Counting the bound states of the well r e^(−r) + 12r e^(−3r)

In the continuum in three dimensions, H = −∇² + V(r) (ħ = 1, mass ½), with V(r) = −40(r e^(−r) + 12r e^(−3r)). For E = 0, −8 and −30, limit the number N(ℓ) of levels below E with angular momentum ℓ, and the total Σ(2ℓ + 1)N(ℓ).

Limits and their constants are rounded outwards to the digits shown (lower ones down, upper ones up), before being turned into whole counts. The tables' limits and the percentages come from the printed numbers.

In t = ln r, N(ℓ) counts the levels of −d²/dt² − q below −λ², where λ = ℓ + ½ and q = r²(E − V). At E = 0, q = 40r³e^(−r) + 480r³e^(−3r), which peaks at r ≈ 2.7. As q ≤ 55.79 ≤ 7.5², only ℓ ≤ 6 can count (Hardy). Each nodal interval needs its own share of ∫q₊^p dt, where q₊ = max(q, 0) (Bargmann for p = 1, otherwise Glaser–Martin–Grosse–Thirring):
∫q₊ dt = 1040/9 ≈ 115.56, times 1/2, gives N ≤ 57.78/λ
∫q₊² dt = 127375/27 ≈ 4717.6, times 3/16, gives N ≤ 884.6/λ³
∫q₊⁴ dt ≈ 1.0573×10⁷, times 945/8192, gives N ≤ 1220000/λ⁷
Solvable wells in t, with y ∝ r^b, give both limits. Morse's c + A(2y − y²) has ⌈(√A − √(λ² − c))/|b| − ½⌉ levels. Pöschl and Teller's c + Ay/(1 + y)² has ⌈(√(A + b²/4) − 2√(λ² − c))/b − ½⌉ levels. A negative count means none. Interval arithmetic proves:
(a) Aimed at ℓ = 4, y = √(r/2.5) allows q ≥ −67 + 120(2y − y²), so N ≥ ⌈21.408 − 2√(λ² + 67)⌉.
(b) Aimed at ℓ = 0, y = (r/2.7)^(2/3) allows q ≥ −29.66 + 84(2y − y²), so N ≥ ⌈13.247 − 3√(λ² + 29.66)/2⌉.
(c) Aimed at ℓ = 4, y = (r/2.1)² allows q ≤ 4.4 + 252y/(1 + y)², so N ≤ ⌈7.453 − √(λ² − 4.4)⌉ for λ² > 4.4.
(d) Aimed at ℓ = 0, y = (r/2)² allows q ≤ 0.09 + 296y/(1 + y)², so N ≤ ⌈8.117 − √(λ² − 0.09)⌉.
The table has the three integral limits that depend on λ, which are to be rounded down, and the lettered ones, which are to be rounded up. Then come the range that all the limits prove, and the true N from a validated node count.
ℓ | p=1 | p=2 | p=4 | (a) | (b) | (c) | (d) | proved | N
0 | 115.6 | 7080 | 157000000 | 5.006 | 5.04 | none | 7.72 | 6–8 | 7
1 | 38.6 | 263 | 71500 | 4.76 | 4.77 | none | 6.65 | 5–7 | 6
2 | 23.2 | 56.7 | 2000 | 4.29 | 4.25 | 6.10 | 5.64 | 5–6 | 5
3 | 16.6 | 20.7 | 190 | 3.60 | 3.53 | 4.66 | 4.63 | 4–5 | 4
4 | 12.9 | 9.71 | 32.7 | 2.72 | 2.64 | 3.48 | 3.63 | 3–4 | 3
5 | 10.6 | 5.32 | 8.02 | 1.68 | 1.63 | 2.37 | 2.63 | 2–3 | 2
6 | 8.89 | 3.23 | 2.49 | 0.50 | 0.52 | 1.31 | 1.63 | 1–2 | 1
The total, 140, is bracketed by 6 + 15 + 25 + 28 + 27 + 22 + 13 = 136 and 8 + 21 + 30 + 35 + 36 + 33 + 26 = 189. For ℓ ≤ 6, Bargmann alone allows 778, and all the integrals 618. Numerically, as λ rises from ½, N drops at λ ≈ 0.6175, 2.0941, 3.3262, 4.4125, 5.3867, 6.2561 and 7.0544. These have Σλ ≈ 29.1475 and Σλ³ ≈ 884.349, which are 50% and 99.97% of their Lieb–Thirring limits, 57.78 and 884.6.

At E = −8, q = −8r² + 40r³e^(−r) + 480r³e^(−3r), which peaks at r ≈ 1.2 and vanishes at 0.0161 and 2.64. As q ≤ 31.97 ≤ 6.5², only ℓ ≤ 5 can count. The integrals are about 46.482, 1088.3 and 808430, so N ≤ 23.25/λ, 204.1/λ³ and 93260/λ⁷.
(a) Aimed at ℓ = 4, y = r/1.3 allows q ≥ −13.85 + 45(2y − y²), so N ≥ ⌈6.208 − √(λ² + 13.85)⌉.
(b) Aimed at ℓ = 0, y = r/1.4 allows q ≥ −7.67 + 34(2y − y²), so N ≥ ⌈5.330 − √(λ² + 7.67)⌉.
(c) Aimed at ℓ = 4, y = (r/1.2)^(5/2) allows q ≤ 6.09 + 104y/(1 + y)², so N ≤ ⌈3.610 − 4√(λ² − 6.09)/5⌉ for λ² > 6.09.
(d) Aimed at ℓ = 0, y = (r/1.1)^(5/2) allows q ≤ 0.06 + 148y/(1 + y)², so N ≤ ⌈4.392 − 4√(λ² − 0.06)/5⌉.
ℓ | p=1 | p=2 | p=4 | (a) | (b) | (c) | (d) | proved | N
0 | 46.5 | 1640 | 12000000 | 2.45 | 2.51 | none | 4.05 | 3–5 | 3
1 | 15.5 | 60.5 | 5460 | 2.19 | 2.18 | none | 3.21 | 3–4 | 3
2 | 9.30 | 13.1 | 153 | 1.72 | 1.59 | 3.29 | 2.41 | 2–3 | 2
3 | 6.65 | 4.77 | 14.5 | 1.09 | 0.86 | 1.63 | 1.60 | 2 | 2
4 | 5.17 | 2.24 | 2.50 | 0.36 | 0.04 | 0.60 | 0.80 | 1 | 1
5 | 4.23 | 1.23 | 0.62 | −0.44 | −0.83 | −0.32 | −0.003 | 0 | 0
The total, 45, is bracketed by 3 + 9 + 10 + 14 + 9 = 45 and 5 + 12 + 15 + 14 + 9 = 55.

At E = −30, q = −30r² + 40r³e^(−r) + 480r³e^(−3r), which peaks at r ≈ 0.75 and vanishes at 0.0704 and 1.21. As q ≤ 12.44 ≤ 4.5², only ℓ ≤ 3 can count. The integrals are about 12.855, 114.12 and 12561.4, so N ≤ 6.428/λ, 21.40/λ³ and 1450/λ⁷.
(a) Aimed at ℓ = 2, y = (r/0.75)^(5/4) allows q ≥ −8.77 + 21(2y − y²), so N ≥ ⌈3.166 − 4√(λ² + 8.77)/5⌉.
(b) Aimed at ℓ = 0, y = (r/0.81)² allows q ≥ −0.34 + 12(2y − y²), so N ≥ ⌈1.232 − √(λ² + 0.34)/2⌉.
(c) Aimed at ℓ = 2, y = (r/0.72)⁴ allows q ≤ 3.15 + 38.8y/(1 + y)², so N ≤ ⌈1.136 − √(λ² − 3.15)/2⌉ for λ² > 3.15.
(d) Aimed at ℓ = 0, y = (r/0.69)³ allows q ≤ 0.04 + 52y/(1 + y)², so N ≤ ⌈1.956 − 2√(λ² − 0.04)/3⌉.
ℓ | p=1 | p=2 | p=4 | (a) | (b) | (c) | (d) | proved | N
0 | 12.9 | 172 | 186000 | 0.76 | 0.84 | none | 1.66 | 1–2 | 2
1 | 4.29 | 6.35 | 84.9 | 0.51 | 0.42 | none | 0.97 | 1 | 1
2 | 2.58 | 1.37 | 2.38 | 0.06 | −0.06 | 0.26 | 0.30 | 1 | 1
3 | 1.84 | 0.50 | 0.23 | −0.51 | −0.55 | −0.37 | −0.37 | 0 | 0
The total, 10, is bracketed by 1 + 3 + 5 = 9 and 2 + 3 + 5 = 10.